Ground state of 22 particles with the Riesz repulsion 1/r² in a 3D harmonic trap

22 identical classical particles move in 3 dimensions, each with the energy U = ρ²/2 at distance ρ from the centre. Each of the 231 pairs adds v = 1/r², with r the straight-line distance. Enclose the lowest energy E₀ over all configurations.

Bounds are rounded outwards (lower ones down, upper ones up). Gaps come from the printed bounds, and shares of the gap are rounded so that they add up.

The tangent in r² at r = 2.58 gives v ≥ 0.30046 − 0.02257r² (rounded outwards). As Σ_pairs r² ≤ 22 Σρ², each particle is left with U − 0.49654ρ² ≥ 0, and E₀ ≥ 69.4.

The best of 600 numerical descents (point group D3h), with its particles grouped by ρ, and with distances and energies from the unrounded positions:
particles | ρ | nearest r | ΣU | Σv within
2 | 0.64 | 1.28 | 0.410 | 0.610
20 | 1.98 to 2.16 | 1.52 to 1.66 | 41.932 | 31.980
Pairs between rows add 9.752. The total, verified and rounded up, gives E₀ ≤ 84.69.

Let K(x, x′) = Σ_m K_m(ρ, ρ′) P_m(cos γ), with Legendre polynomials of the angle γ at the centre. If each K_m is a positive semidefinite form in a few functions of ρ, then Σ_ij K, with i = j included, is a sum of squares. Subtracting it and sharing the one-body terms among the pairs gives E₀ ≥ 231 min [v − 2K(x, x′) + W(x) + W(x′)] with W = [U − K(x, x)]/21. With functions adapted to the trial configuration above, a semidefinite program picks K at sampled positions, and the minimum is then bounded rigorously on small cells, and far out by the growth of U. Its dual, the relaxed optimum, is a pair distribution that no configuration need have. The table gives its (uncertified) particle count and mean ρ in zones cut midway between the rows above. Gaps are relative to 22a|v′(a)| = 17.6, with a = 1.58 the median nearest distance.
functions for m = 0, 1, … | relaxed optimum | lower bound | gap | seconds
3 1 1 1 | 1.51 at 0.88, 20.49 at 1.79 | 75.89 | 50% | 6.9
4 2 2 1 1 1 | 0.73 at 0.5, 21.27 at 1.92 | 82.33 | 13% | 7.4
5 3 2 2 2 1 1 | 2.18 at 0.67, 19.82 at 2.04 | 84.07 | 3.5% | 6.3
5 4 3 3 2 2 2 1 1 | 1.87 at 0.62, 20.13 at 2.04 | 84.48 | 1.2% | 8.2
6 5 4 4 3 3 2 2 2 1 1 0 1 | 1.96 at 0.64, 20.04 at 2.04 | 84.50 | 1.1% | 7.5

A harmonic costs nothing on a thin shell where its own sum vanishes. On the trial's largest row, the unrounded angles give Σ_ij P_m(cos γ) = 0, 0.04, 0.06, 0.12, 0.01, 4.16, 14.98, 100.33, 14.37, 2.2, 7.3, 12.74 for m = 1 to 12. Of the best kernel's gap of 0.19 (with shares from unrounded values), 20% is the trial's Σ_ij K, led by m = 6 (14%). Passing from sampled positions to whole cells loses 16%, and the rest is pairs above the minimum.

The number n of particles with ρ < 1.3125 is 2 in the trial and 1.96 in the best kernel's relaxed optimum. Once n is fixed, pairs with two, one or no particles there can have separate minima. For n = 2 a new kernel gives 1 × 0.36953 + 40 × 0.36602 + 190 × 0.36576 ≥ 84.50. One more kernel is made for n = 0 to 1 together and one for n = 3 to 22 together (28 s in all), and each n takes the best bound from any kernel, the earlier ones included:
n | E, at least
0 | 84.79
1 | 84.58
2 | 84.50
3 | 84.54
4 | 84.60
5 | 84.67
6 to 22 | 84.76
Bounds above 84.69 rule out all but n = 1 to 5 for a ground state. In all, 84.50 ≤ E₀ ≤ 84.69, a gap of 1.1% against the tangent's 87%.